H in a harmonic well: a two-sided bound from Temple's inequality, and the terms that raise the lower bound

An electron moves at distance r from a charge 1 fixed at the origin, and at distance ρ from the z axis. A harmonic trap centred on the origin has frequency 10 along z and 0 across. E is the ground-state energy. In atomic units
  H = −∇²/2 + V, with V = 50z² − 1/r.
The task is to bound E from both sides, without a basis set. Proved bounds are rounded outwards at each step, starting from unrounded values. The window and the final percentages come from the printed energies, and a number after “at most” is rounded up.

The configurations are 0 ≤ ρ ≤ r, and V = −1/r + 50r² − 50ρ². The lowest state is unique and has no nodes, so it is a function of r and ρ. With Δ = ∇²,
  |∇r|² = 1, |∇ρ|² = 1, ∇r·∇ρ = ρ/r, Δr = 2/r, Δρ = 1/ρ.

Let E₁ be the next level among states of this form, or the start of their continuum if there is none. On these states (H − E)(H − E₁) ≥ 0, as no level lies between. For a trial state with mean ⟨H⟩ < E₁ and variance σ² = ⟨H²⟩ − ⟨H⟩², that gives
  ⟨H⟩ − σ²/(E₁ − ⟨H⟩) ≤ E ≤ ⟨H⟩ (Temple's inequality).
E₁ may be replaced by a proved lower bound that is still above ⟨H⟩, but not by a variational estimate, which is too high. So first bound E₁ from below.

Share the kinetic energy between K = −κ∇²/2 − 1/r and L = −η²∇²/2 + 50z², with κ + η² = 1.
Take K first. This is hydrogen-like, with levels −1/(2κn²), and among all states with this symmetry there is one with n = 1 below those with n = 2. So its two lowest levels are at least K₀ = −1/(2κ) and K₁ = −1/(8κ).
Now take L. This is an oscillator with frequencies 0 across the axis and 10η along it. Motion across the axis is free, so the spectrum is continuous from its lowest point. So its two lowest levels are at least L₀ = 5η and L₁ = 5η.
By Weyl's inequality, E₁ is at least K₁ + L₀ and at least K₀ + L₁. Scan η from 0 to 0.95 in steps of 0.05. Some of the results, including the best, are:
  η | K₁ + L₀ | K₀ + L₁
  0 | −0.125 | −0.500
  0.3 | 1.362 | 0.950
  0.6 | 2.804 | 2.218
  0.9 | 3.842 | 1.868
The best is η = 0.9, which proves E₁ ≥ 3.842.

Another way is to use 1/r ≤ 1/ρ, where ρ is the distance from the axis. The motions along and across the axis then separate. Across it, there is a two-dimensional hydrogen-like atom, with levels −1/(2n²), and with this angular momentum the lowest two have n = 1/2 and 3/2, and are −2 and −2/9. Along it, there is an oscillator of frequency 10, whose two lowest levels of this symmetry are 5 and 25. Exciting one or the other gives at least 4.777 or 23.000, which proves E₁ ≥ 4.777.

The better of these is E₁ ≥ 4.777. Now take ψ = P exp(−S). For any function g,
  H(g exp(−S)) = (Wg + ∇S·∇g − Δg/2) exp(−S), with W = V + ΔS/2 − |∇S|²/2.
The variance is the mean square of Hψ/ψ − ⟨H⟩, the deviation of the local energy. Each round shows how much of it lies in a few regions, but chooses its term by scanning a fixed list of 19 terms for P and 3 for S. A constant in a denominator is tried at two values, and the better is used. Terms are ranked by the lower bound that they give, or by ⟨H⟩ if they give none. The best term, one of the next four, the one with the lowest ⟨H⟩ and a few drawn at random are shortlisted and optimized more thoroughly, and the best of them is kept. A large variational calculation, which is no part of the proof, is done first to set the regions and the constants, to measure gains and to judge when to stop.
The tables below are only computed. Those of the shortlists use unrounded values, and leave out near-ties with the best. For each state that is kept, P is optimized again after S is rounded, and ⟨H⟩ and σ² are enclosed by quadrature with rigorous error bounds.

Start with S = 3.4r and P = 1. The local energy is
  W = 2.4/r − 5.78 + 50r² − 50ρ²,
so its mean and variance follow from those of its terms, which are shown rounded:
  term | mean | covariances with the terms so far
  1/r | 3.400 | 11.56
  r² | 0.2595 | −0.441, 0.1010
  ρ² | 0.1730 | −0.2941, 0.06735, 0.05987
Then ⟨H⟩ ≈ 6.705 and σ² ≤ 96.8. As ⟨H⟩ is above 4.777, this gives no lower bound yet.

Round 1. Of four regions, which may overlap, those with the most variance are:
  region | probability | share of σ² | mean deviation there
  r < 0.25 | 24% | 45% | 5
  r > 1.5 | under 0.5% | 8% | 36
  ρ < 0.2 | 30% | 50% | 5
With S = αr, some shortlisted terms for P have these values of ∇S·∇g − Δg/2:
  g = ρ²/(2 + r²): −2/(2 + r²) + 2αρ²/(r(2 + r²)) + 7ρ²/(2 + r²)² − 2αrρ²/(2 + r²)² − 4r²ρ²/(2 + r²)³
  g = rρ²: −2r − 3ρ²/r + 3αρ²
  g = ρ⁶/r⁴: −18ρ⁴/r⁴ + 18ρ⁶/r⁶ + 2αρ⁶/r⁵
With all the parameters optimized again for each shortlisted term:
  term | its coefficient | ⟨H⟩ | σ² | lower bound
  ρ²/(2 + r²) in P | 25 | 4.9068 | 53.1 | none
  rρ² in P | 62 | 5.3629 | 135 | none
  r² − ρ² in S | 4.5 | 3.9409 | 0.188 | 3.716
  ρ⁶/r⁴ in P | 6.8 | 4.6952 | 54.0 | −656
Keep r² − ρ² in S. Rounded, S = r + 4.53(r² − ρ²) and P = 1.
Then ⟨H⟩ ≈ 3.9338 and σ² ≤ 0.185. Temple's correction is at most 0.185/0.843 ≤ 0.220, which proves 3.713 ≤ E ≤ 3.934.

Round 2. Of four regions, which may overlap, those with the most variance are:
  region | probability | share of σ² | mean deviation there
  r > 1.5 | 21% | 28% | 0.34
  ρ < 0.2 | 5% | 27% | −0.72
  ρ > 1.5 | 21% | 27% | 0.33
With S = αr + β(r² − ρ²), some shortlisted terms for P have these values of ∇S·∇g − Δg/2:
  g = ρ²/(0.5 + r): −2/(0.5 + r) + 2αρ²/(r(0.5 + r)) + 3ρ²/(r(0.5 + r)²) − αρ²/(0.5 + r)² − 2βrρ²/(0.5 + r)² + 2βρ⁴/(r(0.5 + r)²) − ρ²/(0.5 + r)³
  g = r: −1/r + α + 2βr − 2βρ²/r
  g = ρ⁴/r: −8ρ²/r + 4ρ⁴/r³ + 3αρ⁴/r² − 2βρ⁴/r + 2βρ⁶/r³
  g = rρ²: −2r − 3ρ²/r + 3αρ² + 2βrρ² − 2βρ⁴/r
  g = 1/(0.5 + r²): 3/(0.5 + r²)² − 2αr/(0.5 + r²)² − 4βr²/(0.5 + r²)² + 4βρ²/(0.5 + r²)² − 4r²/(0.5 + r²)³
With all the parameters optimized again for each shortlisted term:
  term | its coefficient | ⟨H⟩ | σ² | lower bound
  ρ²/(0.5 + r) in P | −0.39 | 3.8947 | 0.0934 | 3.789
  r in P | 0.85 | 3.8804 | 0.121 | 3.746
  ρ⁴/r in P | no gain (meaning under about 1% of what is left to gain)
  ρ²/(0.5 + r²) in P | −0.31 | 3.9328 | 0.128 | 3.781
  rρ² in P | −0.0096 | 3.9214 | 0.173 | 3.719
  1/(0.5 + r²) in P | −0.046 | 3.9349 | 0.180 | 3.721
Keep ρ²/(0.5 + r) in P, although r in P gives a lower ⟨H⟩. Rounded, S = 0.9r + 4.6(r² − ρ²) and P = 1 − 0.4ρ²/(0.5 + r).
Then ⟨H⟩ ≈ 3.8965 and σ² ≤ 0.0951. Temple's correction is at most 0.0951/0.880 ≤ 0.109, which proves 3.787 ≤ E ≤ 3.897.

Round 3. Of four regions, which may overlap, those with the most variance are:
  region | probability | share of σ² | mean deviation there
  r > 1.5 | 7% | 39% | 0.04
  ρ < 0.2 | 8% | 22% | −0.18
  ρ > 1.5 | 7% | 36% | 0.01
With S = αr + β(r² − ρ²), some shortlisted terms for P have these values of ∇S·∇g − Δg/2:
  g = r²ρ²: −2r² − 7ρ² + 4αrρ² + 4βr²ρ² − 4βρ⁴
  g = ρ⁶/r⁴: −18ρ⁴/r⁴ + 18ρ⁶/r⁶ + 2αρ⁶/r⁵ − 8βρ⁶/r⁴ + 8βρ⁸/r⁶
With all the parameters optimized again for each shortlisted term:
  term | its coefficient | ⟨H⟩ | σ² | lower bound
  r in P | 0.48 | 3.8771 | 0.0676 | 3.802
  ρ⁴/r in P | 0.011 | 3.8803 | 0.0757 | 3.796
  r²ρ² in P | no gain
  ρ⁶/r⁴ in P | 0.092 | 3.8826 | 0.0445 | 3.833
  1/(0.5 + r²) in P | −0.11 | 3.9174 | 0.0814 | 3.823
Keep ρ⁶/r⁴ in P, although r in P gives a lower ⟨H⟩. Rounded, S = 0.86r + 4.55(r² − ρ²) and P = 1 − 0.6ρ²/(0.5 + r) + 0.09ρ⁶/r⁴.
Then ⟨H⟩ ≈ 3.87897 and σ² ≤ 0.0423. Temple's correction is at most 0.0423/0.898 ≤ 0.0472, which proves 3.8317 ≤ E ≤ 3.8790.

Round 4. Of four regions, which may overlap, those with the most variance are:
  region | probability | share of σ² | mean deviation there
  r < 0.25 | 7% | 32% | 0.16
  r > 1.5 | 10% | 17% | 0.02
  ρ < 0.2 | 8% | 32% | 0.02
With S = αr + β(r² − ρ²), some shortlisted terms for P have these values of ∇S·∇g − Δg/2:
  g = ρ⁴/r³: −8ρ²/r³ + 9ρ⁴/r⁵ + αρ⁴/r⁴ − 6βρ⁴/r³ + 6βρ⁶/r⁵
  g = r²: −3 + 2αr + 4βr² − 4βρ²
  g = r² − ρ²: −1 + 2αr − 2αρ²/r + 4βr² − 4βρ²
With all the parameters optimized again for each shortlisted term:
  term | its coefficient | ⟨H⟩ | σ² | lower bound
  ρ⁴/r³ in P | −0.038 | 3.89467 | 0.0467 | 3.8418
  1/(0.5 + r²) in P | −0.099 | 3.87792 | 0.0171 | 3.8589
  r²ρ² in P | −0.00068 | 3.88058 | 0.0414 | 3.8344
  r² in P | −0.023 | 3.87847 | 0.0395 | 3.8345
  r² − ρ² in P | −0.33 | 3.88643 | 0.0359 | 3.8462
Keep 1/(0.5 + r²) in P. Rounded, S = 0.96r + 4.63(r² − ρ²) and P = 1 − 0.6ρ²/(0.5 + r) + 0.08ρ⁶/r⁴ − 0.1/(0.5 + r²).
Then ⟨H⟩ ≈ 3.87772 and σ² ≤ 0.0171. Temple's correction is at most 0.0171/0.899 ≤ 0.0191, which proves 3.8586 ≤ E ≤ 3.8778.

Round 5. Of four regions, which may overlap, those with the most variance are:
  region | probability | share of σ² | mean deviation there
  r > 1.5 | 7% | 32% | −0.19
  ρ < 0.2 | 8% | 11% | −0.04
  ρ > 1.5 | 7% | 31% | −0.20
With S = αr + β(r² − ρ²), some shortlisted terms for P have these values of ∇S·∇g − Δg/2:
  g = ρ²/(2 + r): −2/(2 + r) + 2αρ²/(r(2 + r)) + 3ρ²/(r(2 + r)²) − αρ²/(2 + r)² − 2βrρ²/(2 + r)² + 2βρ⁴/(r(2 + r)²) − ρ²/(2 + r)³
With all the parameters optimized again for each shortlisted term:
  term | its coefficient | ⟨H⟩ | σ² | lower bound
  ρ²/(2 + r) in P | 0.55 | 3.87956 | 0.0124 | 3.8657
  r²ρ² in P | no gain
  r in P | 0.18 | 3.87481 | 0.00954 | 3.8642
  ρ²/(r(2 + r)) in P | −0.046 | 3.87630 | 0.0144 | 3.8603
  ρ²/(0.5 + r²) in P | −0.20 | 3.87701 | 0.00634 | 3.8700
  rρ² in P | 0.0033 | 3.87884 | 0.0174 | 3.8595
Keep ρ²/(0.5 + r²) in P, although r in P gives a lower ⟨H⟩. Rounded, S = 0.97r + 4.76(r² − ρ²) and P = 1 − 0.38ρ²/(0.5 + r) + 0.056ρ⁶/r⁴ − 0.134/(0.5 + r²) − 0.2ρ²/(0.5 + r²).
Then ⟨H⟩ ≈ 3.876504 and σ² ≤ 0.00599. Temple's correction is at most 0.00599/0.900 ≤ 0.00666, which proves 3.86984 ≤ E ≤ 3.87651.

Round 6. Of four regions, which may overlap, those with the most variance are:
  region | probability | share of σ² | mean deviation there
  r > 1.5 | 11% | 41% | 0.08
  ρ < 0.2 | 8% | 23% | 0.01
  ρ > 1.5 | 11% | 39% | 0.08
With S = αr + β(r² − ρ²), some shortlisted terms for P have these values of ∇S·∇g − Δg/2:
  g = ρ²/(2 + r²): −2/(2 + r²) + 2αρ²/(r(2 + r²)) + 7ρ²/(2 + r²)² − 2αrρ²/(2 + r²)² − 4βr²ρ²/(2 + r²)² + 4βρ⁴/(2 + r²)² − 4r²ρ²/(2 + r²)³
With all the parameters optimized again for each shortlisted term:
  term | its coefficient | ⟨H⟩ | σ² | lower bound
  ρ²/(2 + r) in P | −0.27 | 3.874886 | 0.00406 | 3.87039
  ρ² in S | 0.14 | 3.874221 | 0.00247 | 3.87149
  ρ²/(2 + r²) in P | −0.10 | 3.879899 | 0.00863 | 3.87028
Keep ρ² in S. Rounded, S = 0.98r + 4.75(r² − ρ²) + 0.14ρ² and P = 1 − 0.18ρ²/(0.5 + r) + 0.05ρ⁶/r⁴ − 0.14/(0.5 + r²) − 0.274ρ²/(0.5 + r²).
Then ⟨H⟩ ≈ 3.874185 and σ² ≤ 0.00248. Temple's correction is at most 0.00248/0.902 ≤ 0.00275, which proves 3.87143 ≤ E ≤ 3.87419.
Only six rounds were planned, so stop here.

The window is 0.0028 wide, at most 0.25% of the binding energy below the continuum at 5. The large variational calculation gives E ≈ 3.87384 and E₁ ≤ 4.828 (computed). So 87% of the window lies below E, and a better bound on E₁ could cut Temple's correction by at most 6%.